Charge transfer with four strictly correlated electrons on 7 sites of a square lattice

A finite lattice model has four electrons, at most one per site. The sites are A (0,0), B (0,1), C (1,1), D (2,1), E (3,1), F (1,2), G (2,2):

  A
  B C D E
    F G

The screened pair energy 100 exp(−r/5)/r is rounded to w = 82, 53, 34, 29, 20, 18, 17 at squared distances r² = 1, 2, 4, 5, 8, 9, 10. For 0 ≤ x ≤ 0.9 the mean occupations are ρ = A 0.1 + x, B 0.4, C 1 − x, D 1 − x, E 0.1 + x, F 0.8, G 0.6. A plan is a mixture of configurations (lists of occupied sites) with these means, and V(x) is the least mean repulsion of any plan.

The pair energies are
   B  C  D  E  F  G
A 82 53 29 17 29 20
B    82 34 18 53 29
C       82 34 82 53
D          82 53 82
E             29 53
F                82

Lower bounds. For a potential u on the sites, let c be the least of repulsion minus summed u over the 35 configurations. Averaging over a plan gives V(x) ≥ c + Σ u_i ρ_i(x), a line of slope u_A + u_E − u_C − u_D. Each u below is optimal at the stated x, and a configuration that attains c is in brackets.
1. At x = 0, u = (0, 58, 159, 135, 34, 130, 106) has c = 328 − 424 = −96 (ACDF) and Σuρ = 488.2 − 260x, so V ≥ 392.2 − 260x.
2. At x = 0.9, u = (11, 41, 52, 52, 0, 52, 43) has c = 280 − 156 = 124 (ABDF) and Σuρ = 188.9 − 93x, so V ≥ 312.9 − 93x.
3. Lines 1 and 2 cross at x ≈ 0.47, where u = (0, 38, 122, 109, 25, 103, 89) has c = 328 − 334 = −6 (ACDF) and Σuρ = 384.5 − 206x, so V ≥ 378.5 − 206x.
4. Lines 1 and 3 cross at x ≈ 0.25, where u = (0, 43, 136, 127, 34, 107, 98) has c = 328 − 370 = −42 (ACDF) and Σuρ = 428 − 229x, so V ≥ 386 − 229x.
5. Lines 2 and 3 cross at x ≈ 0.58, where u = (11, 49, 82, 69, 0, 78, 64) has c = 280 − 207 = 73 (ABDF) and Σuρ = 272.5 − 140x, so V ≥ 345.5 − 140x.
6. Lines 3 and 4 cross at x ≈ 0.33, where u = (0, 39, 128, 119, 30, 103, 94) has c = 328 − 350 = −22 (ACDF) and Σuρ = 404.4 − 217x, so V ≥ 382.4 − 217x.
7. Lines 2 and 5 cross at x ≈ 0.69, where u = (11, 45, 74, 65, 0, 74, 60) has c = 280 − 195 = 85 (ABDF) and Σuρ = 253.3 − 128x, so V ≥ 338.3 − 128x.
8. Lines 3 and 6 cross at x ≈ 0.35, where u = (0, 39, 123, 109, 25, 103, 89) has c = 328 − 335 = −7 (ACDF) and Σuρ = 385.9 − 207x, so V ≥ 378.9 − 207x.
9. Lines 2 and 7 cross at x ≈ 0.73, where u = (11, 45, 61, 52, 0, 61, 47) has c = 280 − 169 = 111 (ABDF) and Σuρ = 209.1 − 102x, so V ≥ 320.1 − 102x.

Upper bounds. At both ends, and wherever the highest line changes, a plan attains it:
x = 0: 0.4 CDFG + 0.2 BCDF + 0.2 BCDG + 0.1 ACDF + 0.1 CDEF costs 0.4·434 + 0.2·386 + 0.2·362 + 0.1·328 + 0.1·362 = 392.2.
Lines 1 and 4, x = 6.2/31 = 0.2: 0.3 ACDF + 0.2 BCDG + 0.2 BDFG + 0.2 CEFG + 0.1 CDEF costs 0.3·328 + 0.2·362 + 0.2·333 + 0.2·333 + 0.1·362 = 340.2.
Lines 4 and 6, x = 3.6/12 = 0.3: 0.3 ACDF + 0.2 BDFG + 0.2 CEFG + 0.1 ACDG + 0.1 BCEG + 0.1 BDEF costs 0.3·328 + 0.2·333 + 0.2·333 + 0.1·319 + 0.1·269 + 0.1·269 = 317.3.
Lines 6 and 8, x = 3.5/10 = 0.35: 0.3 ACDF + 0.25 BDFG + 0.15 ACEG + 0.15 CEFG + 0.1 BDEF + 0.05 BCEG costs 0.3·328 + 0.25·333 + 0.15·230 + 0.15·333 + 0.1·269 + 0.05·269 = 306.45.
Lines 8 and 3, x = 0.4: 0.3 BDFG + 0.2 ACDF + 0.2 ACEG + 0.1 ACEF + 0.1 BDEF + 0.1 CEFG costs 0.3·333 + 0.2·328 + 0.2·230 + 0.1·244 + 0.1·269 + 0.1·333 = 296.1.
Lines 3 and 5, x = 33/66 = 0.5: 0.3 ACEF + 0.3 BDFG + 0.2 ACEG + 0.1 ADFG + 0.1 BDEF costs 0.3·244 + 0.3·333 + 0.2·230 + 0.1·295 + 0.1·269 = 275.5.
Lines 5 and 7, x = 7.2/12 = 0.6: 0.2 ACEF + 0.2 ACEG + 0.2 ADFG + 0.2 BEFG + 0.1 ABDF + 0.1 BDEF costs 0.2·244 + 0.2·230 + 0.2·295 + 0.2·264 + 0.1·280 + 0.1·269 = 261.5.
Lines 7 and 9, x = 18.2/26 = 0.7: 0.3 AEFG + 0.2 ABDF + 0.2 ACEG + 0.1 ACEF + 0.1 BDEF + 0.1 BEFG costs 0.3·230 + 0.2·280 + 0.2·230 + 0.1·244 + 0.1·269 + 0.1·264 = 248.7.
Lines 9 and 2, x = 7.2/9 = 0.8: 0.4 AEFG + 0.2 ABEF + 0.2 ACEG + 0.1 ABDF + 0.1 BDEF costs 0.4·230 + 0.2·228 + 0.2·230 + 0.1·280 + 0.1·269 = 238.5.
x = 0.9: 0.4 AEFG + 0.3 ABEF + 0.1 ABEG + 0.1 ACEG + 0.1 ADEF costs 0.4·230 + 0.3·228 + 0.1·219 + 0.1·230 + 0.1·239 = 229.2.
Mixing neighbouring plans attains it in between, so V is exact throughout. Its greatest sag below its end-to-end chord is 26.14, and relative to that the largest gap was 46% with 2 lines, 20% with 3 or 4, 4.3% with 5 or 6 and 2.6% with 7 or 8.

At a kink two potentials are optimal, so their difference stops a combination of counts n from fluctuating:
x | slope | in every optimal plan
0.2 | −260 → −229 | 23n(AE) + 15n(DG) + 8n(B) = 38, and also n(ABE) = 1
0.3 | −229 → −217 | n(A) − n(CD) = −1
0.35 | −217 → −207 | n(ABF) − n(D) = 1
0.4 | −207 → −206 | n(BC) = 1
0.5 | −206 → −140 | 12n(AB) − 5n(CD) = 7
0.6 | −140 → −128 | n(AE) − n(C) = 1
0.7 | −128 → −102 | n(ABE) = 2
0.8 | −102 → −93 | 9n(CF) + 4n(BG) = 13
For any bias b between −206 and −140, V(x) − bx is least at x = 0.5.